Six s and d bosons between the U(5), O(6) and SU(3) limits: the lowest L = 0 level

In the interacting boson model of a nucleus, six bosons occupy one s and five d states. With n_d the number of d bosons, d̃_m = (−1)^m d_(−m) and T_k = [d† × d̃] coupled to rank k,
H = 4 n_d − Q·Q, Q = d†s + s†d̃ − 0.8 (√7/2) T₂,
in units of the quadrupole strength. Bound E, the lowest energy with angular momentum L = 0.

After allowing for any numerical error, bounds are rounded outwards (lower ones down, upper ones up), and gaps come from the printed numbers. In the pair matrices, diagonal elements are rounded down, and the others away from zero.

Q = 0.2 Q′ + 0.8 Q″ mixes generators of O(6) and SU(3), so Q·Q = 0.2 Q′·Q′ + 0.8 Q″·Q″ − 0.28 T₂·T₂. In the labels σ of O(6) and τ of O(5), Q′·Q′ = σ(σ + 4) − τ(τ + 3), while Q″·Q″ = C/2 − 3L(L + 1)/8 with the SU(3) Casimir C = λ² + μ² + λμ + 3λ + 3μ, and T₂·T₂ = [4n_d(n_d + 5) − 4τ(τ + 3) + L(L + 1)]/14. So at L = 0, H = f − 0.2 σ(σ + 4) − 0.4 C, with f = 4.4 n_d + 0.08 n_d² + 0.12 τ(τ + 3), and E is at least the sum of the parts' minima. This L allows τ = 0, 3, 6 with n_d = τ, τ + 2, …, and f is least at n_d = 0, τ = 0. With σ ≤ 6 and C ≤ 12·15 (at λ = 12, μ = 0), E ≥ 0 − 12 − 72 ≥ −84.00. The first two parts both conserve τ, and together are tridiagonal in n_d, since σ(σ + 4) = 6·10 − P†P with P = d̃·d̃ − s². At τ = 0 the diagonal is (−6, 1.52, 12.88, 28.08) and the off-diagonal −0.2·(√300, √336, √108), with no eigenvalue below −7.45. Next, τ = 3 has none below 4.89 and τ = 6 none below 23.76. So E ≥ −7.45 − 72 ≥ −79.45.

H is also a sum over 15 pairs, once one-body terms are shared among 5 partners. On the pair states (s², d²) of spin 0, (sd, d²) of spin 2 and d² of spin 4, the pair Hamiltonian, rounded so that its lowest eigenvalues can only fall, is [−2, −4.4722; −4.4722, −1.488], [−2.624, 2.9934; 2.9934, 1.232] and 0.112, with lowest eigenvalues ≥ −6.2236, −4.2566 and 0.112. So E ≥ 15·(−6.2236) ≥ −93.36. Fixing ⟨L·L⟩ = 0 gives −69.72. That optimum is no state, since its unrounded moments give ⟨|d†s − s†d̃|²⟩ ≈ −27 and ⟨T₃·T₃⟩ ≈ −4.8.

Squares of one-body operators can't be negative, so they can be subtracted from H first, as can any multiple of L·L, which vanishes in this sector. The best choice, rounded, is O₁†·O₁ + 0.4433 L·L, with O₁ = −0.174 d†s + 0.298 s†d̃ + 0.047 (√7/2) T₂. The pair matrices become [−2.0606, −4.2403; −4.2403, 2.7228], [−3.3239, 2.9825; 2.9825, 2.7924] and −4.5376, with lowest eigenvalues ≥ −4.5373, −4.5375 and −4.5376. So E ≥ 15·(−4.5376) ≥ −68.07. Unrounded, the bound is −68.06. Reoptimized, it falls to −68.35 without the squares of rank 2, while any other one kind can be left out to these digits.

The lowest L = 0 states of the three symmetry limits, and diagonalization (48 states), give upper bounds. The relaxations' moments are uncertified.
source | bound on E | ⟨n_d⟩ | ⟨n_d²⟩ | ⟨Q·Q⟩
U(5) vibrator | ≤ −29.99 | 0 | 0 | 30.00
O(6) γ-soft rotor | ≤ −56.91 | 2.14 | 6.43 | 65.49
SU(3) rotor | ≤ −65.07 | 3.64 | 14.81 | 79.62
diagonalization | ≤ −67.62 | 2.86 | 10.00 | 79.05
with squares (40 ms) | ≥ −68.06 | 2.77 | 10.80 | 79.14
pairs and L·L (30 ms) | ≥ −69.72 | 2.42 | 14.50 | 79.38
So −68.06 ≤ E ≤ −67.62, with the lower bound from the unrounded squares, which aren't printed. Relative to the quadrupole energy 79.05, the gaps are 21% for the separate Casimirs, 15% for the tridiagonal bound, 2.7% for pairs with ⟨L·L⟩ fixed and 0.56% with squares.

Two lower bounds and the upper bound, for even L up to 8:
L | tridiagonal | with squares | E ≤
0 | −79.45 | −68.06 | −67.62
2 | −74.23 | −65.40 | −64.81
4 | −65.61 | −59.19 | −58.33
6 | −53.67 | −49.43 | −48.33
8 | −38.46 | −36.10 | −34.93
E(2) − E(0) lies between 2.22 and 3.25, and the ratio [E(4) − E(0)]/[E(2) − E(0)] between 2.72 and 4.19, which excludes a harmonic vibrator's 2.